Ising model on the ABC-stacked triangular lattice, with J₁, J₂, J₃ and J₄

The infinite ABC-stacked triangular lattice consists of the integer points (x, y, z) with x − y ≡ z mod 3, with metric R² = x² + xy + y² + 4z². Each site has a spin σ = ±1, and H = Σ J σᵢσⱼ, counting each pair once, with couplings labelled by symmetry class.

class | R² | example | pairs per site
1 | 3 | (0,0,0) to (1,1,0) | 3
2 | 5 | (0,0,0) to (1,0,1) | 3
3 | 8 | (0,0,0) to (0,2,1) | 3
4 | 9 | (0,0,0) to (3,0,0) | 3

Bound the ground-state energy per site, E₀, for (J₁, J₂, J₃, J₄) = (3, 1, 1, −1), (6, −4, −3, −3), (−6, −4, 4, 3), (6, 5, 2, 6) and (−3, 1, 1, 2).

With spatial averages C = ⟨σᵢσⱼ⟩, the energy per site is E = 3J₁C₁ + 3J₂C₂ + 3J₃C₃ + 3J₄C₄. An inequality that holds in every state of a small cluster can be averaged over all the cluster's symmetry images. That makes it a linear constraint on these moments in any configuration, periodic or not. Below, a, b, c, … are the values on a cluster's sites, in order, and brackets give the classes of their pairs. Each step adds a constraint that the last optimum violates, and minimizes E again. The steps were picked from a wider search, with the final certificate known.

For (3, 1, 1, −1), E = 9C₁ + 3C₂ + 3C₃ − 3C₄. Term by term, E ≥ −18 at the moments (C₁, C₂, C₃, C₄) = (−1, −1, −1, 1).
On the equilateral triangle a (2,−1,0), b (0,0,0), c (1,1,0) [all pairs in class 1], ⟨(a+b+c)²⟩ = 3 + 6C₁ ≥ 1, as the sum is odd, so L₁ = 1 + 3C₁ ≥ 0. It was −2 at the last optimum; now linear programming gives E ≥ −12 at (−1/3, −1, −1, 1).
On the triangle a (0,0,0), b (1,1,0), c (1,0,1) [ab in class 1; ac, bc in 2], (a+b+c)² ≥ 1 gives L₂ = 1 + C₁ + 2C₂ ≥ 0. It was −4/3; now E ≥ −10 at (−1/3, −1/3, −1, 1).
On (0,0,0), (3,0,0), (1,0,1) [ac in 2; bc in 3; ab in 4], (b+c−a)² ≥ 1 gives L₃ = 1 − C₂ + C₃ − C₄ ≥ 0. It was −2/3; now E ≥ −8 at (−1/3, −1/3, −1, 1/3).
On a (0,0,0), b (1,1,0), c (−1,2,0), d (1,0,1), e (0,2,1) [ab, ac, bc, de in 1; ad, bd, be, ce in 2; ae, cd in 3], ⟨(a+b+c+d+e)²⟩ = 5 + 8C₁ + 8C₂ + 4C₃ ≥ 1, so L₄ = 1 + 2C₁ + 2C₂ + C₃ ≥ 0. It was −4/3; now E ≥ −20/3 at (−1/3, −1/9, −1/9, 1).
The certificate is E + 20/3 = (5/3)L₁ + L₃ + 2L₄ + 2(1 − C₄), in which no term is negative. From above, a search of periodic cells suggests σ = −1 only where 2x + z ≡ 0, 1, 2 mod 6 (6-site cell). Per cell 12 of 18, 10 of 18, 10 of 18 and 0 of 18 pairs are antiparallel, which matches the optimum, so E₀ = −20/3.
Relative to the ordering energy (a uniformly random configuration’s energy minus this one’s), 20/3, the gap went 170%, 80%, 50%, 20%, 0, and dropping one constraint reopens it to 50% (L₁), 20% (L₃) or 20% (L₄). For general couplings the multipliers are (3J₁ − 2J₂ − 2J₃)/3 on L₁, 2J₃ − J₂ on L₃, J₂ + J₃ on L₄ and J₂ − 2J₃ − 3J₄ on (1 − C₄). Varying J₃ alone, the proof holds for 1/2 ≤ J₃ ≤ 2. Above 2 the structure is beaten by σ = −1 only where x + z ≡ 0 mod 2 (2-site cell), with moments (−1/3, 1/3, −1, −1/3).

For (6, −4, −3, −3), E = 18C₁ − 12C₂ − 9C₃ − 9C₄. With L₁ to L₄, E ≥ −36 at (−1/3, 1, 1, 1).
On (0,0,0), (1,1,0), (0,2,1) [ab in 1; bc in 2; ac in 3], (a+b−c)² ≥ 1 gives L₅ = 1 + C₁ − C₂ − C₃ ≥ 0. It was −4/3; now E ≥ −22 at (−1/3, 1/3, 1/3, 1).
On the sites of L₄, ⟨(a+b+c−d−e)²⟩ = 5 + 8C₁ − 8C₂ − 4C₃ ≥ 1, so L₆ = 1 + 2C₁ − 2C₂ − C₃ ≥ 0. It was −2/3; now E ≥ −20 at (−1/3, −1/3, 1, 1).
On the sites of L₃, (a−b+c)² ≥ 1 gives L₇ = 1 + C₂ − C₃ − C₄ ≥ 0. It was −4/3; now E ≥ −52/3 at (−1/3, 1/9, 1/9, 1).
The certificate is E + 52/3 = (4/3)L₁ + 7L₆ + 2L₇ + 7(1 − C₄). Take σ = −1 only where y ≡ 0 mod 3 (3-site cell). Per cell 6 of 9, 4 of 9, 4 of 9 and 0 of 9 pairs are antiparallel, which matches the optimum, so E₀ = −52/3.
Relative to the ordering energy, 52/3, the gap went 108%, 27%, 15%, 0, and dropping one constraint reopens it to 3.8% (L₁), 27% (L₆) or 15% (L₇). For general couplings the multipliers are (3J₁ + 2J₂ + 2J₃)/3 on L₁, −J₂ − J₃ on L₆, J₂ − 2J₃ on L₇ and 2J₃ − J₂ − 3J₄ on (1 − C₄). Varying J₄ alone, the proof holds for J₄ ≤ −2/3. Above −2/3 the structure is beaten by σ = −1 only where y ≡ 0 mod 2 (2-site cell), with moments (−1/3, −1/3, 1, −1/3).

For (−6, −4, 4, 3), E = −18C₁ − 12C₂ + 12C₃ + 9C₄. With L₁ to L₇, E ≥ −51 at (1, 1, −1, −1).
On the sites of L₅, (a−b+c)² ≥ 1 gives L₈ = 1 − C₁ − C₂ + C₃ ≥ 0. It was −2; now E ≥ −27 at (1, 1, 1, −1).
On (0,0,0), (3,0,0), (1,1,0) [ac, bc in 1; ab in 4], (a+b−c)² ≥ 1 gives L₉ = 1 − 2C₁ + C₄ ≥ 0. It was −2; now E ≥ −21 at (0, 2/3, −1/3, −1).
On (0,0,0), (3,0,0), (0,3,0) [all pairs in class 4], (a+b+c)² ≥ 1 gives L₁₀ = 1 + 3C₄ ≥ 0. It was −2; now E ≥ −17 at (1/3, 7/9, 1/9, −1/3).
The certificate is E + 17 = 12L₈ + 3L₉ + 2L₁₀. Take σ = −1 only where x + 2y − z ≡ 0, 1 mod 4 (4-site cell). Per cell 4 of 12, 2 of 12, 6 of 12 and 8 of 12 pairs are antiparallel, and the moments are (1/3, 2/3, 0, −1/3), so E₀ = −17.
Relative to the ordering energy, 17, the gap went 200%, 59%, 24%, 0, and dropping one constraint reopens it to 47% (L₈), 24% (L₉) or 24% (L₁₀). The simpler choice of σ = −1 only where x + z ≡ 0 mod 2 (2-site cell) has moments (−1/3, 1/3, −1, −1/3), so the certificate's nonzero term is L₉ = 4/3, and it lies 3·(4/3) = 4 above the lower bound.

For (6, 5, 2, 6), E = 18C₁ + 15C₂ + 6C₃ + 18C₄. With L₁ to L₁₀, E ≥ −15 at (−1/3, −1/3, 1/3, −1/3).
On a (2,−1,0), b (0,0,0), c (3,0,0), d (1,1,0), e (1,0,1) [ab, ac, ad, bd, cd in 1; ae, be, de in 2; ce in 3; bc in 4], ⟨(a+b+c+d+e)²⟩ = 5 + 10C₁ + 6C₂ + 2C₃ + 2C₄ ≥ 1, so L₁₁ = 2 + 5C₁ + 3C₂ + C₃ + C₄ ≥ 0. It was −2/3; now E ≥ −69/5 at (−1/15, −7/15, 1/15, −1/3).
On a (0,0,0), b (1,1,0), c (−1,2,0), d (0,3,0), e (1,0,1), f (−1,1,1), g (2,1,1), k (0,2,1), add these lines, whose means follow the arrows:
  3(ac + ef) + 2(ab + bc + cd + eg + ek + fk) → 18C₁
  3(be + ck) + 2(ae + af + bg + bk + cf + dk) → 18C₂
  3(ak + bf) + 2ce − 2dg → 6C₃
  2(ad + fg) → 4C₄
Over 2⁸ states the least sum is −10, so L₁₂ = 5 + 9C₁ + 9C₂ + 3C₃ + 2C₄ ≥ 0. It was −4/15; now E ≥ −41/3 at (−1/9, −1/3, −1/9, −1/3).
The certificate is E + 41/3 = 3L₄ + (31/6)L₁₀ + (3/2)L₁₁ + (1/2)L₁₂. Take σ = −1 only where 7x + 2y − z ≡ 0, 3, 9 mod 18 (6-site cell). Per cell 10 of 18, 12 of 18, 10 of 18 and 12 of 18 pairs are antiparallel, which matches the optimum, so E₀ = −41/3.
Relative to the ordering energy, 41/3, the gap went 9.8%, 0.98%, 0, and dropping one constraint reopens it to 6.5% (L₄), 76% (L₁₀), 4.9% (L₁₁) or 0.98% (L₁₂). As C₂ = −1/3 − L₄ − (1/6)L₁₀ − (1/2)L₁₁ + (1/2)L₁₂, any configuration within ε of E₀ has −1/3 − (1/3)ε ≤ C₂ ≤ −1/3 + ε.

For (−3, 1, 1, 2), E = −9C₁ + 3C₂ + 3C₃ + 6C₄. With L₁ to L₁₂, E ≥ −9 at (1, −1, −1, 1).
The certificate is E + 9 = (3/2)L₄ + 6L₉ + (3/2)(1 + C₃). Take σ = −1 only where z ≡ 0 mod 2 (2-site cell). Per cell 0 of 6, 6 of 6, 6 of 6 and 0 of 6 pairs are antiparallel, which matches the optimum, so E₀ = −9.
Relative to the ordering energy, 9, dropping one constraint reopens the gap to 7.8% (L₄) or 89% (L₉). For general couplings the multipliers are (3J₁ + 6J₄)/2 on L₄, 3J₄ on L₉, 3J₂ − 3J₁ − 6J₄ on (1 + C₂) and (6J₃ − 3J₁ − 6J₄)/2 on (1 + C₃). Varying J₂ alone, the proof holds for J₂ ≥ 1.

The searches whose results were kept took 0.1 s, with candidate clusters and inequalities already listed.